Contact wells on a ring

(a) A particle on a ring of length 8 has H = −d²/dx² − Σgᵢδ(x − xᵢ) (ħ²/2m = 1), with g = (1/2, 3/2, 1/2, 2, 1/2) at the points 0, 2, 3, 4, 6. Enclose the lowest energy E₀.
(b) As in (a), with g = (1/2, 2, 1/2, 2, 1/2).
(c) As in (a), with g = (1/2, 3, 1/2, 2, 1/2).

Bounds are rounded outwards (lower ones down, upper ones up). Gaps and percentages come from the rounded numbers as printed.

(a) At fixed values v on the wells, the least ∫(ψ′² + κ²ψ²) is κv·Mv. A stretch of length L adds coth κL to M's diagonal at both ends and −1/sinh κL between them. So E₀ ≥ −κ² exactly when κM − diag g ≥ 0, and as no off-diagonal entry is positive it is enough that κ(Mv)ᵢ ≥ gᵢvᵢ for one positive v. Rational e^κ makes M rational.

κ = ln 4 gives (coth, 1/sinh) = (17/15, 8/15) for L = 1 and (257/255, 32/255) for L = 2. With v = (1, 1, 1, 1, 1),
  (30/17) ln 4 ≥ 1/2, as (Mv)₁ = 514/255 − 32/255 − 32/255 = 30/17
  (126/85) ln 4 ≥ 3/2, as (Mv)₂ = −32/255 + 182/85 − 8/15 = 126/85
  (6/5) ln 4 ≥ 1/2, as (Mv)₃ = −8/15 + 34/15 − 8/15 = 6/5
  (126/85) ln 4 ≥ 2, as (Mv)₄ = −8/15 + 182/85 − 32/255 = 126/85
  (30/17) ln 4 ≥ 1/2, as (Mv)₅ = −32/255 − 32/255 + 514/255 = 30/17
so E₀ ≥ −ln²4 > −1.922.

κ = ln 3 gives (coth, 1/sinh) = (5/4, 3/4) for L = 1 and (41/40, 9/40) for L = 2. With v = (2, 9, 10, 18, 3),
  (7/5) ln 3 ≥ 1, as (Mv)₁ = 41/10 − 81/40 − 27/40 = 7/5
  (501/40) ln 3 ≥ 27/2, as (Mv)₂ = −9/20 + 819/40 − 15/2 = 501/40
  (19/4) ln 3 ≥ 5, as (Mv)₃ = −27/4 + 25 − 27/2 = 19/4
  (1311/40) ln 3 ≥ 36, as (Mv)₄ = −15/2 + 819/20 − 27/40 = 1311/40
  (33/20) ln 3 ≥ 3/2, as (Mv)₅ = −9/20 − 81/20 + 123/20 = 33/20
so E₀ ≥ −ln²3 > −1.207.

κ = ln(11/4) gives (coth, 1/sinh) = (137/105, 88/105) for L = 1 and (14897/14385, 3872/14385) for L = 2. Then v = (0, 1, 1, 2, 0) has Mv = (−3872/14385, 4322/2877, 2/21, 55276/14385, −7744/14385), and κv·Mv = (4322/2877 + 2/21 + 110552/14385) ln(11/4) < 3/2 + 1/2 + 8 = Σgv². So E₀ ≤ −ln²(11/4) < −1.023.

So −1.207 ≤ E₀ ≤ −1.023, a gap of 15% of |E₀|. Numerically (uncertified) E₀ ≈ −1.1926. On the same scale the lower bounds −1.922 and −1.207 miss it by 61% and 1.2%, and the upper by 14%.

(b) κ = ln 4 gives (coth, 1/sinh) = (17/15, 8/15) for L = 1 and (257/255, 32/255) for L = 2. With v = (1, 1, 1, 1, 1),
  (30/17) ln 4 ≥ 1/2, as (Mv)₁ = 514/255 − 32/255 − 32/255 = 30/17
  (126/85) ln 4 ≥ 2, as (Mv)₂ = −32/255 + 182/85 − 8/15 = 126/85
  (6/5) ln 4 ≥ 1/2, as (Mv)₃ = −8/15 + 34/15 − 8/15 = 6/5
  (126/85) ln 4 ≥ 2, as (Mv)₄ = −8/15 + 182/85 − 32/255 = 126/85
  (30/17) ln 4 ≥ 1/2, as (Mv)₅ = −32/255 − 32/255 + 514/255 = 30/17
so E₀ ≥ −ln²4 > −1.922.

κ = ln(10/3) gives (coth, 1/sinh) = (109/91, 60/91) for L = 1 and (10081/9919, 1800/9919) for L = 2. With v = (1, 4, 3, 4, 1),
  (11162/9919) ln(10/3) ≥ 1/2, as (Mv)₁ = 20162/9919 − 7200/9919 − 1800/9919 = 11162/9919
  (66428/9919) ln(10/3) ≥ 8, as (Mv)₂ = −1800/9919 + 87848/9919 − 180/91 = 66428/9919
  (174/91) ln(10/3) ≥ 3/2, as (Mv)₃ = −240/91 + 654/91 − 240/91 = 174/91
  (66428/9919) ln(10/3) ≥ 8, as (Mv)₄ = −180/91 + 87848/9919 − 1800/9919 = 66428/9919
  (11162/9919) ln(10/3) ≥ 1/2, as (Mv)₅ = −1800/9919 − 7200/9919 + 20162/9919 = 11162/9919
so E₀ ≥ −ln²(10/3) > −1.450.

κ = ln 3 gives (coth, 1/sinh) = (5/4, 3/4) for L = 1 and (41/40, 9/40) for L = 2. Then v = (0, 1, 1, 1, 0) has Mv = (−9/40, 61/40, 1, 61/40, −9/40), and κv·Mv = (61/40 + 1 + 61/40) ln 3 < 2 + 1/2 + 2 = Σgv². So E₀ ≤ −ln²3 < −1.206.

So −1.450 ≤ E₀ ≤ −1.206, a gap of 18% of |E₀|. Numerically (uncertified) E₀ ≈ −1.3421. On the same scale the lower bounds −1.922 and −1.450 miss it by 43% and 8.0%, and the upper by 10%.

(c) κ = ln 7 gives (coth, 1/sinh) = (25/24, 7/24) for L = 1 and (1201/1200, 49/1200) for L = 2. With v = (1, 1, 1, 1, 1),
  (48/25) ln 7 ≥ 1/2, as (Mv)₁ = 1201/600 − 49/1200 − 49/1200 = 48/25
  (171/100) ln 7 ≥ 3, as (Mv)₂ = −49/1200 + 817/400 − 7/24 = 171/100
  (3/2) ln 7 ≥ 1/2, as (Mv)₃ = −7/24 + 25/12 − 7/24 = 3/2
  (171/100) ln 7 ≥ 2, as (Mv)₄ = −7/24 + 817/400 − 49/1200 = 171/100
  (48/25) ln 7 ≥ 1/2, as (Mv)₅ = −49/1200 − 49/1200 + 1201/600 = 48/25
so E₀ ≥ −ln²7 > −3.79.

κ = ln 5 gives (coth, 1/sinh) = (13/12, 5/12) for L = 1 and (313/312, 25/312) for L = 2. With v = (1, 3, 1, 1, 1),
  (263/156) ln 5 ≥ 1/2, as (Mv)₁ = 313/156 − 25/104 − 25/312 = 263/156
  (899/156) ln 5 ≥ 9, as (Mv)₂ = −25/312 + 651/104 − 5/12 = 899/156
  (1/2) ln 5 ≥ 1/2, as (Mv)₃ = −5/4 + 13/6 − 5/12 = 1/2
  (62/39) ln 5 ≥ 2, as (Mv)₄ = −5/12 + 217/104 − 25/312 = 62/39
  (24/13) ln 5 ≥ 1/2, as (Mv)₅ = −25/312 − 25/312 + 313/156 = 24/13
so E₀ ≥ −ln²5 > −2.60.

κ = ln(9/2) gives (coth, 1/sinh) = (85/77, 36/77) for L = 1 and (6577/6545, 648/6545) for L = 2. Then v = (0, 3, 1, 1, 0) has Mv = (−1944/6545, 498/85, 26/77, 10742/6545, −648/6545), and κv·Mv = (1494/85 + 26/77 + 10742/6545) ln(9/2) < 27 + 1/2 + 2 = Σgv². So E₀ ≤ −ln²(9/2) < −2.26.

So −2.60 ≤ E₀ ≤ −2.26, a gap of 15% of |E₀|. Numerically (uncertified) E₀ ≈ −2.323. On the same scale the lower bounds −3.79 and −2.60 miss it by 63% and 12%, and the upper by 2.7%.